Rydberg blockade on a 13-site patch of the honeycomb lattice, at detuning Δ = 6

13 atoms sit on a triangular grid of spacing 1 (dots are empty):
 .   .   1   2   .
   3   4   .   5   .
 6   .   7   8   .
   .   9   .  10  11
 .   .  12  13   .
A radius of 1.9 blockades 34 pairs. No such pair may be doubly excited. In units of half the Rabi frequency, H = −Σ σˣᵢ − Δk on the allowed configurations, where k counts excited atoms and Δ = 6. Bound the lowest energy E₀.

Bounds, including those on Hψ/ψ, ⟨k⟩ and the cliques' levels, are rounded outwards (lower ones down, upper ones up) unless marked ≈. Widths come from the printed bounds.

Keeping the blockade only inside the cliques {1,2,5}, {3,4,6}, {7,9,12}, {8,10,11,13} enlarges the space, which can only lower the energy. Each clique is then a superatom whose drive grows as √size, with lowest level −(6 + √(36 + 4×4))/2 > −6.606 and −(6 + √(36 + 4×3))/2 > −6.465, so E₀ ≥ −6.606 − 3×6.465 = −26.001.

Off-diagonal elements are ≤ 0, so E₀ ≥ min Hψ/ψ for any ψ > 0 (Barta). The N(k) configurations with k excitations leave at most F(k) atoms free to be excited. Take ψ = 2ᵏ. Then Hψ/ψ (last column) is lowest for an excited set that leaves the most free:
k | N | such a set | its free atoms | F | −k/2 − 6k − 2F ≥
0 | 1 | {} | {1…13} | 13 | −26
1 | 13 | {6} | {1,2,5,7,8,10,11,12,13} | 9 | −24.5
2 | 44 | {11,12} | {1…6} | 6 | −25
3 | 45 | {5,11,12} | {3,4,6} | 3 | −25.5
4 | 12 | {1,6,8,12} | {} | 0 | −26
So this ψ gives E₀ ≥ −26.00. From above, ψ = 5.5ᵏ weights the rows by N×30.25ᵏ, mostly k = 3 (11.0%) and k = 4 (88.7%). The unrounded weights give ⟨k⟩ ≥ 3.882, so E₀ ≤ −(6 + 2/5.5)⟨k⟩ ≤ −24.70.

Now let ψ be any function of k. Barta gives E₀ ≥ −25.86 if every ratio r(k) = ψ(k+1)/ψ(k) has F(k)r(k) ≤ 25.86 − 6k − k/r(k−1). Rounding each down:
  r(0) = 25.86/13 → 1.989
  r(1) = (25.86 − 6 − 1/1.989)/9 → 2.15
  r(2) = (25.86 − 12 − 2/2.15)/6 → 2.154
  r(3) = (25.86 − 18 − 3/2.154)/3 → 2.155
and finally 25.86 − 24 − 4/2.155 ≈ 0.0039 ≥ 0. This is a tridiagonal eigenproblem with squared off-diagonals (k+1)F(k) = 13, 18, 18, 12. Rayleigh's upper bound replaces F(k) by its mean (k+1)N(k+1)/N(k), giving 13, 2²×44/13 ≈ 13.5, 3²×45/44 ≈ 9.20, 4²×12/45 ≈ 4.27.

Barta's and Rayleigh's bounds, each optimized separately, with parameters counted after symmetry and widths relative to the 1.1264 that driving provably gains below −24:
  ψ(k), from the two tridiagonal eigenvalues (4 parameters): [−25.8565, −24.7172], 101%
  a factor per excited atom (13 parameters): [−25.9632, −25.0711], 79%
  × a function of k (16 parameters): [−25.6054, −25.0716], 47%
  × a factor per free atom (28 parameters): [−25.1895, −25.1227], 5.9%
  × pair factors at distance 2 in the blockade graph (57 parameters, 0.1 s): [−25.1504, −25.1252], 2.2%
  eigenvector (all 115 configurations): [−25.1265, −25.1264]

With 57 parameters, the ψ found by minimizing ⟨H⟩ has min Hψ/ψ ≈ −32.65, while Barta's best ψ has ⟨H⟩ ≈ −25.1166.

Eigenvectors also give E₀ ≥ −24.1711 at Δ = 5.75 and −26.085 at 6.25. By concavity in Δ, the ground state's ⟨k⟩ lies between 4(25.1264 − 24.1711) = 3.8212 and 4(26.085 − 25.1264) = 3.8344. So a measurement finds one of the 12 maximum independent sets with probability ≥ ⟨k⟩ − 3 ≥ 0.8212 (numerically 0.84).